Casimir inequalities for the spin-½ Heisenberg kagome strip

Each cell n ∈ ℤ has spins aₙ, bₙ, cₙ, dₙ and fₙ of length ½ (ħ = 1), and

H = Σₙ [aₙ·cₙ + bₙ·cₙ + cₙ·dₙ + cₙ·fₙ + aₙ·dₙ + bₙ·fₙ + dₙ·aₙ₊₁ + fₙ·bₙ₊₁].

Bound the ground-state energy per cell, e, in exact rationals by adding angular momenta.

Bounds and percentage ranges are rounded outwards (lower ends down, upper ends up), but a fraction's decimal after ≈ is rounded to the nearest. The gap and percentages come from the printed bounds.

Averaged over n, let x = ⟨aₙ·cₙ + bₙ·cₙ + cₙ·dₙ + cₙ·fₙ⟩/4, y = ⟨aₙ·dₙ + bₙ·fₙ⟩/2 and z = ⟨dₙ·aₙ₊₁ + fₙ·bₙ₊₁⟩/2, so that e = 4x + 2y + 2z. A block here is two groups of spins, with one coupling inside each and one between them. The pairs in a group of total length A add up to [A(A + 1) − Σs(s + 1)]/2, and groups of lengths A ≥ B have a scalar product in [−B(A + 1), AB]. A block's lowest level, averaged over its images under the lattice's symmetries, is a linear inequality on the means, and a linear program combines these.

Single bonds give x ≥ −3/4, y ≥ −3/4 and z ≥ −3/4, so e ≥ −3 − 3/2 − 3/2 = −6.

Blocks of three spins:
- (a₁ + c₁ + d₁)² ≥ 3/4 (spin ½ or more) puts its three pairs' sum at or above (3/4 − 3×3/4)/2, so 2x + y ≥ −3/4 (the last optimum had −9/4).
Then e = 2(2x + y) + 2z ≥ −3/2 − 3/2 = −3. An optimal point is x = −1/4, y = −1/4, z = −3/4. Such blocks of four, five or six gain nothing in x, y and z alone.

Bring in the uncoupled p = ⟨cₙ·aₙ₊₁ + cₙ·bₙ₊₁ + dₙ·cₙ₊₁ + fₙ·cₙ₊₁⟩/4 and q = ⟨aₙ·aₙ₊₁ + bₙ·bₙ₊₁ + dₙ·dₙ₊₁ + fₙ·fₙ₊₁⟩/4, which must cancel in the end:
- c₁·(a₁ + b₁ + d₁ + f₁) ≥ −½×(2 + 1), so x ≥ −3/8.
- With a₁ + c₁ + a₂ of length ½ or 3/2, 3 d₁·(a₁ + c₁ + a₂) + a₁·c₁ + a₁·a₂ + c₁·a₂ is at least −9/4 − 3/4 = −3 or −15/4 + 3/4 = −3, so 4x + 3y + 3z + p + q ≥ −3.
- With a₁ + c₁ of length 0 or 1, −2 a₂·(a₁ + c₁) + a₁·c₁ is at least 0 − 3/4 = −3/4 or −1 + 1/4 = −3/4, so x − 2p − 2q ≥ −3/4.
Then e = x + (2/3)(4x + 3y + 3z + p + q) + (1/3)(x − 2p − 2q) ≥ −3/8 − 2 − 1/4 = −21/8 = −2.625. An optimal point is x = −3/8, y = 1/16, z = −5/8, p = 1/4, q = −1/16.

All two-group blocks of up to six among seven consecutive spins (ordered a₁, b₁, c₁, d₁, f₁, a₂, …), with 12 unknowns, give e ≥ −31/12 ≈ −2.5833 from 10 inequalities, a separate certificate that is not printed. The uncoupled p and q were picked with hindsight, by trying subsets of the means in this program's certificate.

From above, take products of blocks in which two groups at full length are coupled to their least total spin. The projection theorem gives the moments, and a bond between blocks has their product. Periods of 1 and 2 cells were searched.
- Single spins, repeated every cell: point a₁, b₁, c₁ up and d₁, f₁ down. Then x = (2×1/4 − 2×1/4)/4 = 0, y = −1/4 and z = −1/4, so e ≤ −1.
- Pairs, repeated every two cells: couple b₁ with c₁ to a singlet, so that ⟨b₁·c₁⟩ = −3/4; likewise d₁ with a₂; likewise f₁ with b₂; likewise c₂ with f₂; likewise d₂ with a₃. Then x = (−2×3/4 + 6×0)/8 = −3/16, y = 0 and z = (−3×3/4 + 0)/4 = −9/16, so e ≤ −15/8 = −1.875.
- Up to five spins: nothing lower was found.

Numerically, weighted clusters of 13 spins certify e ≥ −2.346 (0.6 s for the best cluster tried), and a matrix-product state of bond dimension 32 certifies e ≤ −2.295 (2 s). The gap between the rational bounds −31/12 (from all two-group blocks) and −15/8 is 0.708, about 31% of |e| ≈ 2.295. By the numerical bounds, the rational lower bound's own error is 33 to 41% of that gap.

The matrix-product state has x = −0.248, y = −0.071, z = −0.581, p = 0.130 and q = 0.049 (uncertified). Its excess over −21/8 is the sum of each inequality's slack times its multiplier:

inequality | slack | multiplier | product
x ≥ −3/8 | 0.127 | 1 | 0.127
4x + 3y + 3z + p + q ≥ −3 | 0.231 | 2/3 | 0.154
x − 2p − 2q ≥ −3/4 | 0.144 | 1/3 | 0.048

These products, from the rounded means, add up to 0.329.